Pairing of 28 active spin-½ atoms in shells of a 2:1 oblate trap: quasi-spin bounds

Above three frozen levels, the model keeps three levels at ε = 0, 1, 2 (in model units), with room for Ω = 6, 9, 12 time-reversed pairs. All 28 spin-½ atoms are paired (seniority 0). With p_j pairs in level j, and S₊ = Σ S_j₊ creating a pair in any state,
H = 2 p₂ + 4 p₃ − G S₊S₋, G = 0.08.
Bound the lowest energy E in this sector.

Bounds are rounded outwards (lower ones down, upper ones up), and the terms that go into them to the safe side. Gaps come from the printed numbers, unless stated otherwise.

The levels are quasi-spins 3, 9/2, 6, with S_j₊S_j₋ = p_j(Ω_j − p_j + 1). The Fermi sea p = (6, 8, 0) gives E ≤ 16 − 0.08·(6·1 + 8·2) = 14.24. The total quasi-spin is ≤ 27/2, so its Casimir gives S₊S₋ ≤ 14·14 = 196 and E ≥ 16 − 0.08·196 = 0.32. The state φ that attains 196 fills each level to 14/27, and has energy (14/27)·66 − 15.68 ≤ 18.543.

Pair vibrations (RPA). Close the lowest two levels, with 15 pairs and energy 18. Let b = S_j₋/√Ω_j above and S_j₊/√Ω_j below. Then b†b is at most the number of excitations and [b, b†] ≤ 1, so Bogoliubov's sum of squares for true bosons, if stable, still bounds H from below. Give the bosons the coupling 0.043, and bound the other 0.037 of G by the Casimir. The modes solve
6/z + 9/(z − 2) + 12/(4 − z) = 1/0.043.
At z = 2.8232 the left side is at most 2.1253 + 10.9330 + 10.1972 < 1/0.043, so this chemical potential is stable, and the roots below that are ≤ 0.2384 and 2.8232. Their shifts from the closed levels give the zero-point energy, and the missing pair counts at the chemical potential, so E ≥ 18 − 2.8232 − (0.2384 − 0) − (2.8232 − 2) − 0.037·196 ≥ 6.863.

Barta. No off-diagonal element of H is positive, so E is at least the least local energy Hψ/ψ of any ψ > 0. With the amplitude Π x_j^p_j on each placement of the 14 pairs, Hψ/ψ = Σ 2ε_j p_j − G[14 + (Σ p_j/x_j)(Σ (Ω_j − p_j) x_j)]. For x = 1, 0.63, 0.26, the five lowest of the 66 fillings p and the highest are
(6, 8, 0): 16 − 0.08·(14 + 18.6985·3.75) ≥ 9.270
(2, 0, 12): 48 − 0.08·(14 + 48.1539·9.67) ≥ 9.628
(1, 1, 12): 50 − 0.08·(14 + 48.7412·10.04) ≥ 9.731
(0, 2, 12): 52 − 0.08·(14 + 49.3285·10.41) ≥ 9.799
(6, 7, 1): 18 − 0.08·(14 + 20.9573·4.12) ≥ 9.972
(0, 9, 5): 38 − 0.08·(14 + 33.5165·7.82) ≥ 15.912
So E ≥ 9.270.

Two-level pieces. Write H as a sum of two pieces, each with one step of the spectrum and a share of G, so that E is at least the sum of their minima. With q pairs above level k, a piece is tridiagonal in q, for two quasi-spins that Perron–Frobenius makes maximal.
k | piece | quasi-spins | q | lowest ≥
1 | 2 q − 0.0168 S₊S₋ | 3, 21/2 | 8 to 14 | 13.9114
2 | 2 q − 0.0632 S₊S₋ | 15/2, 6 | 0 to 12 | −4.0115
Piece 1 has diagonal (14.0176, 15.8664, 17.7824, 19.7656, 21.816, 23.9336, 26.1184) and off-diagonal −0.0168·(√702, √1200, √1452, √1440, √1170, √672). Shifted by −13.9114, its pivots are 0.106, 0.0893, 0.0802, 0.747, 7.36, 9.98, 12 > 0.
Summing both, E ≥ 9.899.

Cauchy–Schwarz. Here the hole ordering S₊S₋ = S₋S₊ + 1 does better. With weights w = 0.16, 0.37, 0.47 of sum 1, S₋S₊ ≤ Σ S_j₋S_j₊/w_j, so H ≥ Σ f_j(p_j) − 0.08 with convex f_j:
f₁ = −(0.08/0.16)(p + 1)(6 − p), increments −2.000, −1.000, 0, 1.000, 2.000, 3.000
f₂ = 2 p − (0.08/0.37)(p + 1)(9 − p), increments 0.486, 0.919, 1.351, 1.784, …, 3.946
f₃ = 4 p − (0.08/0.47)(p + 1)(12 − p), increments 2.298, 2.638, 2.979, 3.319, …, 6.043
The 14 smallest increments end at 2.979 (next: 3.000) and give p = (5, 6, 3), so E ≥ −3 + 7.4594 + 5.8723 − 0.08 ≥ 10.251.

The projected BCS state (S₁₊ + 0.44 S₂₊ + 0.14 S₃₊)¹⁴|0⟩/14! has a squared norm of about 0.000457, the t¹⁴ coefficient of (1 + t)⁶ (1 + 0.1936 t)⁹ (1 + 0.0196 t)¹². It has ⟨p⟩ ≈ 5.57, 6.34, 2.09 and, from unrounded values, Σ 2ε_j⟨p_j⟩ ≤ 21.04248 and ⟨S₊S₋⟩ ≥ 120.73021, so E ≤ 21.04248 − 0.08·120.73021 ≤ 11.3841. Barta's least and greatest local energies Hψ/ψ for a converged ψ > 0 (66 components, 10 ms) give 11.3625 ≤ E ≤ 11.3626, with ⟨p⟩ ≈ 5.56, 6.32, 2.12. That upper bound is a gain of 2.8774 on the sea, of which this projected state misses 0.75%.

The column G = 0.08 gives the gap from each lower bound above to 11.3626, as a share of that gain. The other two use their own gains, and retuned, unrounded bounds.
method | G = 0.02 | G = 0.08 | G = 0.32 | time
Casimir | 4895% | 384% | 41% | <1 ms
bosons | 72% | 156% | 25% | 30 ms
Barta | 466% | 73% | 2.8% | 10 ms
two-level pieces | 200% | 51% | 1.7% | 9 ms
Cauchy–Schwarz | 560% | 39% | 19% | 30 ms